Weighted clusters for the spin-1 bilinear-biquadratic model on a bond-depleted face-centred cubic lattice, J = (−1, −0.8), b = 1.5

Spins 1 sit on an infinite face-centred cubic lattice with 1/2 of its bonds removed. Its 3D cell has two sites (A, B), and B(1,−1,0) is B shifted by (1,−1,0) cells. Each cell's six bonds form two symmetry classes:
class 1, J₁ = −1: A–B, A–B(1,−1,0), A–B(1,0,−1), A–B(0,−1,−1) (making separate nets)
class 2, J₂ = −0.8: A–A(1,0,0), A–A(0,1,0) (making sheets)
H = Σ J [Sᵢ·Sⱼ + b (Sᵢ·Sⱼ)²] counts each bond once, with b = 1.5 and ħ = 1. Bound the ground-state energy per site, e.

Bounds are rounded outwards (lower ones down, upper ones up), and a tiny safety margin can shift even round values. Unless stated otherwise, gaps and percentages come from the printed numbers.

Let c₁, c₂ be the means of ⟨S·S⟩ over each class and q₁, q₂ those of ⟨(S·S)²⟩ over each class. Then e = −2c₁ − 0.8 c₂ − 3q₁ − 1.2 q₂. One bond has S·S = −2, −1, 1 at total spin 0, 1, 2, with levels −4, −0.5, −2.5 in class 1; −3.2, −0.4, −2 in class 2. Term by term, e ≥ −2 × 4 − 3.2 = −11.2000.

Any state bounds e from above. These repeat a unit along the given cell vectors, perhaps with commuting or disjoint gates on top, so that interval arithmetic can evaluate them on the infinite lattice.
optimized unit | repeated by | e ≤
two unentangled spins | (1,0,0) (0,1,0) (0,0,1) | −8.4 + 10⁻⁶
one 10-site cluster | (1,2,0) (1,0,1) (1,−1,−1) | −8.4421
one 10-site cluster joined by two 3-site and two 2-site gates | (2,−1,0) (1,2,0) (0,0,1) | −8.4651

For Anderson's cluster bound, spread one cell's total couplings, −4 for c₁, −1.6 for c₂, −6 for q₁ and −2.4 for q₂, over the matching terms in a cluster, to make an operator W. Averaged over its symmetry copies, ⟨W⟩ = 2e in the ground state, so e ≥ λ/2 for its lowest eigenvalue λ. The weights can be tuned, and other terms added with weights that cancel over equivalent places, since neither changes that average. These are six of 38 clusters tried with tuned weights, each the best trade-off of bound and simplicity in its size range, except V, picked as a weaker contrast:
I, a square: A, B, A(−1,1,0), A(−1,0,0)
II, A with four of its eight neighbours: A, A(−1,0,0), A(0,1,0), B(1,0,−1), B(0,−1,−1)
III, a class-1 bond with five of its ten neighbours: A, B, A(−1,1,0), A(−1,0,0), A(0,1,0), B(1,0,−1), B(0,−1,−1)
IV, a class-1 bond with six of its ten neighbours: A, B, A(−1,1,0), B(1,−1,0), A(−1,0,0), A(0,1,0), B(1,0,−1), B(0,−1,−1)
V, a class-2 square with four of its 22 neighbours: A, A(1,0,0), A(1,1,0), A(0,1,0), B(0,1,0), B(0,−1,−1), B(2,−1,0), B(2,1,−1)
VI, A with its eight neighbours and one further site: A, B, A(−1,0,0), A(0,1,0), A(1,0,0), A(0,−1,0), B(1,−1,0), B(1,0,−1), B(0,−1,−1), A(−1,1,0)

The table has certified lower bounds on e, with the number of free weights in brackets. The gap is from a row's best bound to the best trial state's energy, relative to 2.8651, that state's depth below the infinite-temperature energy −5.6.
cluster | sites | bonds by class | equal weights | tuned weights | added pair terms | added four-site terms | gap | seconds
I | 4 | 2+2 | −9.5079 | none free | none free | none free | 36% | <0.1
II | 5 | 2+2 | −9.1056 | none free | none free | none free | 22% | <0.1
III | 7 | 4+4 | −8.9501 | −8.8734 (6) | −8.8601 (10) | −8.8601 (14) | 14% | 0.4
IV | 8 | 5+4 | −8.9035 | −8.8251 (8) | −8.8191 (18) | −8.8191 (40) | 12% | 1
V | 8 | 4+4 | −9.7433 | none free | none free | none free | 45% | <0.1
VI | 10 | 5+6 | −8.8312 | −8.7480 (10) | −8.7284 (32) | not run | 9.2% | 29
On VI, tuned weights close 23% of the gap from −8.8312 and added pair terms 5.4%. The 7 sites of III beat the 8 of V by 0.8832.

Number the sites of VI from 1 to 10. Each row's terms share its weight evenly.
for | terms | equal weight | mean in a ground state of that W | tuned weight
c₁ | 1–2 | −0.8 | −0.231 | −1.95
c₁ | 1–7 | −0.8 | −0.377 | −0.42
c₁ | 1–8, 1–9 | −1.6 | −0.377 | −0.86
c₁ | 2–10 | −0.8 | −0.909 | −0.77
c₂ | 1–3, 1–4 | −8/15 | −0.139 | −0.93
c₂ | 1–5, 1–6 | −8/15 | −0.149 | −1.06
c₂ | 3–10, 4–10 | −8/15 | −0.336 | 0.39
q₁ | 1–2 | −1.2 | 2.146 | −2.46
q₁ | 1–7 | −1.2 | 2.372 | −0.9
q₁ | 1–8, 1–9 | −2.4 | 2.372 | −1.8
q₁ | 2–10 | −1.2 | 2.900 | −0.84
q₂ | 1–3, 1–4 | −0.8 | 2.115 | −1.35
q₂ | 1–5, 1–6 | −0.8 | 2.132 | −1.49
q₂ | 3–10, 4–10 | −0.8 | 2.276 | 0.44
Equal weights let q₁ be 2.146 on 1–2 but 2.900 on the equivalent 2–10. Tuning gives these two terms the weights −2.5 and −0.84, and both means become 2.314 in a mixture of the tuned W's lowest states. For total Sᶻ = 0, 1, 2, 3, 4, W's lowest levels are −17.4976, −17.4976, −17.4205, −17.2867, −17.1666, and no other sector goes below the least of them. With these rounded weights, interval Cholesky factorization proves W ≥ −17.4976, so e ≥ −8.7488. The table's −8.7480 comes from a separate certificate, with the weights tuned to seven decimals.

That optimum still tells apart operators that the lattice makes equivalent. Added terms equalize the sets (a), (b) and (c) in turn, each the best of up to four tried, using nine of the 22 further free weights.
set | added terms | mean just before its turn | weight
(a) | S·S on 1–10 | −0.085 | 0.22
(a) | S·S on 3–4 | −0.348 | −0.16
(a) | S·S on 3–6, 4–5 | −0.246 | −0.11
(a) | S·S on 5–6 | −0.227 | 0.05
(b) | S·S on 2–5, 2–6 | −0.201 | 0.22
(b) | S·S on 3–7, 4–7 | −0.257 | −0.15
(b) | S·S on 3–8, 4–9 | −0.257 | −0.15
(b) | S·S on 5–9, 6–8 | −0.209 | 0.08
(c) | (S·S)² on 2–3, 2–4 | 2.183 | 0
(c) | (S·S)² on 3–9, 4–8 | 2.304 | 0.14
(c) | (S·S)² on 5–7, 6–7 | 2.211 | −0.07
(c) | (S·S)² on 5–8, 6–9 | 2.177 | −0.07
The 14 earlier weights are now −2.44, −0.23, −0.73, −0.6, −1.86, 0.05, 0.21, −2.93, −0.72, −1.67, −0.68, −2.31, −0.52, 0.43. With this rounding, W ≥ −17.4670, so e ≥ −8.7335, a gain of 0.0153. With unrounded weights, the three steps bring 60.2%, 12.5% and 27.3% of the gain. The table's −8.7284 comes from a separate certificate, with all 32 free weights tuned to seven decimals.

The best lower bound is the table's entry for VI with added pair terms, whose certificate isn't printed. So −8.7284 ≤ e ≤ −8.4651, which is 0.0651 to 0.3284 below the unentangled state's −8.4. Diagonalizing 12 sites with periods (2,−1,0) (1,1,1) (1,1,−1) gives an uncertified −8.6928.
uncertified mean | optimum of cluster VI | best trial state | difference × coefficient in e
c₁ | −0.2792 | −0.1133 | −0.3318
c₂ | −0.1736 | −0.0396 | −0.1072
q₁ | 2.2742 | 2.0995 | 0.5241
q₂ | 2.1692 | 2.0209 | 0.1780
The last column adds up to 0.2631, which differs from cluster VI's gap of 0.2633 owing to rounding.

Retuning cluster IV, without added terms, at other values of b gives these bounds, beside its uncertified means:
b | e ≥ | c₁ | c₂ | q₁ | q₂
0 | −2.8001 | 1.00 | 1.00 | 1.00 | 1.00
0.5 | −4.2001 | 1.00 | 1.00 | 1.00 | 1.00
1 | −5.6001 | 0.21 | 0.21 | 1.79 | 1.79
2 | −12.0744 | −0.36 | −0.29 | 2.34 | 2.28
2.5 | −15.3331 | −0.37 | −0.29 | 2.35 | 2.27
3.5 | −21.8620 | −0.39 | −0.28 | 2.36 | 2.26
Used as a trial state at another b, the original ground state has energy e + (−2q₁ − 0.8 q₂)(b − 1.5), which can't be below that row's bound. Since e ≤ −8.4651, b = 3.5 gives 2q₁ + 0.8 q₂ ≤ (−21.8620 + 8.4651)/(−2) ≤ 6.699 and b = 1 gives 2q₁ + 0.8 q₂ ≥ (−5.6001 + 8.4651)/0.5 ≥ 5.730.